Counting the bound states of the well e^(−r) + 30e^(−8r)

In the continuum in three dimensions, H = −∇² + V(r) (ħ = 1, mass ½), with V(r) = −100(e^(−r) + 30e^(−8r)). For E = 0, −9 and −400, limit the number N(ℓ) of levels below E with angular momentum ℓ, and the total Σ(2ℓ + 1)N(ℓ).

Limits and their constants are rounded outwards to the digits shown (lower ones down, upper ones up), before being turned into whole counts; bounds on q may have an extra margin. The tables' limits and the percentages come from the printed numbers.

In t = ln r, N(ℓ) counts the levels of −d²/dt² − q below −λ², where λ = ℓ + ½ and q = r²(E − V). At E = 0, q = 100r²(1 + 30e^(−7r))e^(−r), which peaks at r ≈ 2.0. As q ≤ 54.14 ≤ 7.5², only ℓ ≤ 6 can count (Hardy). Each nodal interval needs its own share of ∫q₊^p dt, where q₊ = max(q, 0) (Bargmann for p = 1, otherwise Glaser–Martin–Grosse–Thirring):
∫q₊ dt = 1175/8 ≈ 146.88, times 1/2, gives N ≤ 73.44/λ
∫q₊² dt = 1912026875/373248 ≈ 5122.7, times 3/16, gives N ≤ 960.6/λ³
∫q₊⁴ dt ≈ 8947600, times 945/8192, gives N ≤ 1033000/λ⁷
∫√q₊ dt ≈ 28.816, times 2/π, gives N ≤ 18.35, as V is monotonic (Calogero–Cohn)
Solvable wells in t, with y ∝ r^b, give both limits. Morse's c + A(2y − y²) has ⌈(√A − √(λ² − c))/|b| − ½⌉ levels. Pöschl and Teller's c + Ay/(1 + y)² has ⌈(√(A + b²/4) − 2√(λ² − c))/b − ½⌉ levels. A negative count means none. Interval arithmetic proves:
(a) Aimed at ℓ = 4, y = (r/2.2)^(3/4) allows q ≥ −1.99 + 46(2y − y²), so N ≥ ⌈8.543 − 4√(λ² + 1.99)/3⌉.
(b) Aimed at ℓ = 0, y = √(r/1.8) allows q ≥ −8.88 + 45(2y − y²), so N ≥ ⌈12.916 − 2√(λ² + 8.88)⌉.
(c) Aimed at ℓ = 0, y = (r/1.1)^(5/4) allows q ≤ 0.06 + 320y/(1 + y)², so N ≤ ⌈13.820 − 8√(λ² − 0.06)/5⌉.
The table has the three integral limits that depend on λ, which are to be rounded down, and the lettered ones, which are to be rounded up. Then come the range that all the limits prove, Calogero and Cohn's included, and the true N from a validated node count.
ℓ | p=1 | p=2 | p=4 | (a) | (b) | (c) | proved | N
0 | 146.9 | 7690 | 133000000 | 6.54 | 6.87 | 13.13 | 7–14 | 9
1 | 48.96 | 285 | 60500 | 5.79 | 6.24 | 11.46 | 7–12 | 8
2 | 29.4 | 61.5 | 1700 | 4.71 | 5.13 | 9.84 | 6–10 | 7
3 | 20.99 | 22.5 | 161 | 3.51 | 3.72 | 8.24 | 4–9 | 6
4 | 16.4 | 10.6 | 27.7 | 2.25 | 2.12 | 6.64 | 3–7 | 4
5 | 13.4 | 5.78 | 6.79 | 0.97 | 0.40 | 5.03 | 1–5 | 2
6 | 11.3 | 3.50 | 2.11 | −0.33 | −1.39 | 3.43 | 0–2 | 1
The total, 181, is bracketed by 7 + 21 + 30 + 28 + 27 + 11 = 124 and 14 + 36 + 50 + 63 + 63 + 55 + 26 = 307. For ℓ ≤ 6, Bargmann alone allows 1005, and all the integrals 459. Numerically, as λ rises from ½, N drops at λ ≈ 0.9932, 2.0268, 2.9042, 3.6635, 4.3294, 4.9146, 5.2934, 5.8931 and 6.8724. These have Σλ ≈ 36.8906 and Σλ³ ≈ 960.386, which are 50% and 99.98% of their Lieb–Thirring limits, 73.44 and 960.6.

At E = −9, q = r²(−9 + 100e^(−r) + 3000e^(−8r)), which peaks at r ≈ 1.3 and vanishes at 2.41. As q ≤ 31.01 ≤ 6.5², only ℓ ≤ 5 can count. The integrals are about 90.112, 2222.3, 1638100 and 20.486, so N ≤ 45.06/λ, 416.7/λ³, 189000/λ⁷ and 13.05.
(a) Aimed at ℓ = 0, y = r/1.2 allows q ≥ −0.34 + 29(2y − y²), so N ≥ ⌈4.885 − √(λ² + 0.34)⌉.
(b) Aimed at ℓ = 4, y = √(r/0.75) allows q ≤ 0.32 + 36(2y − y²), so N ≤ ⌈11.500 − 2√(λ² − 0.32)⌉ for λ² > 0.32.
(c) Aimed at ℓ = 0, y = (r/0.88)^(2/3) allows q ≤ 0.06 + 45(2y − y²), so N ≤ ⌈9.563 − 3√(λ² − 0.06)/2⌉.
ℓ | p=1 | p=2 | p=4 | (a) | (b) | (c) | proved | N
0 | 90.2 | 3340 | 24200000 | 4.11 | none | 8.91 | 5–9 | 6
1 | 30.1 | 124 | 11100 | 3.27 | 8.73 | 7.35 | 4–8 | 6
2 | 18.1 | 26.7 | 310 | 2.31 | 6.63 | 5.84 | 3–6 | 5
3 | 12.9 | 9.72 | 29.4 | 1.33 | 4.60 | 4.33 | 2–5 | 4
4 | 10.1 | 4.58 | 5.06 | 0.34 | 2.58 | 2.83 | 1–3 | 2
5 | 8.20 | 2.51 | 1.25 | −0.65 | 0.56 | 1.33 | 0–1 | 0
The total, 95, is bracketed by 5 + 12 + 15 + 14 + 9 = 55 and 9 + 24 + 30 + 35 + 27 + 11 = 136.

At E = −400, q = 100r²(−4 + e^(−r) + 30e^(−8r)), which peaks at r ≈ 0.16 and vanishes at 0.278. As q ≤ 13.31 ≤ 4.5², only ℓ ≤ 3 can count. The integrals are about 18.288, 168.93, 21012 and 7.4230, so N ≤ 9.144/λ, 31.68/λ³, 2424/λ⁷ and 4.73.
(a) Aimed at ℓ = 2, y = (r/0.16)^(5/4) allows q ≥ −1.96 + 15(2y − y²), so N ≥ ⌈2.598 − 4√(λ² + 1.96)/5⌉.
(b) Aimed at ℓ = 0, y = (r/0.16)^(3/2) allows q ≥ −0.23 + 13(2y − y²), so N ≥ ⌈1.903 − 2√(λ² + 0.23)/3⌉.
(c) Aimed at ℓ = 2, y = (r/0.14)³ allows q ≤ 2.44 + 48y/(1 + y)², so N ≤ ⌈1.863 − 2√(λ² − 2.44)/3⌉ for λ² > 2.44.
(d) Aimed at ℓ = 0, y = (r/0.12)^(5/2) allows q ≤ 0.17 + 68y/(1 + y)², so N ≤ ⌈2.837 − 4√(λ² − 0.17)/5⌉.
ℓ | p=1 | p=2 | p=4 | (a) | (b) | (c) | (d) | proved | N
0 | 18.3 | 254 | 311000 | 1.40 | 1.44 | none | 2.62 | 2–3 | 2
1 | 6.10 | 9.39 | 142 | 0.95 | 0.85 | none | 1.69 | 1–2 | 2
2 | 3.66 | 2.03 | 3.98 | 0.30 | 0.20 | 0.57 | 0.87 | 1 | 1
3 | 2.62 | 0.74 | 0.38 | −0.42 | −0.46 | −0.22 | 0.06 | 0 | 0
The total, 13, is bracketed by 2 + 3 + 5 = 10 and 3 + 6 + 5 = 14.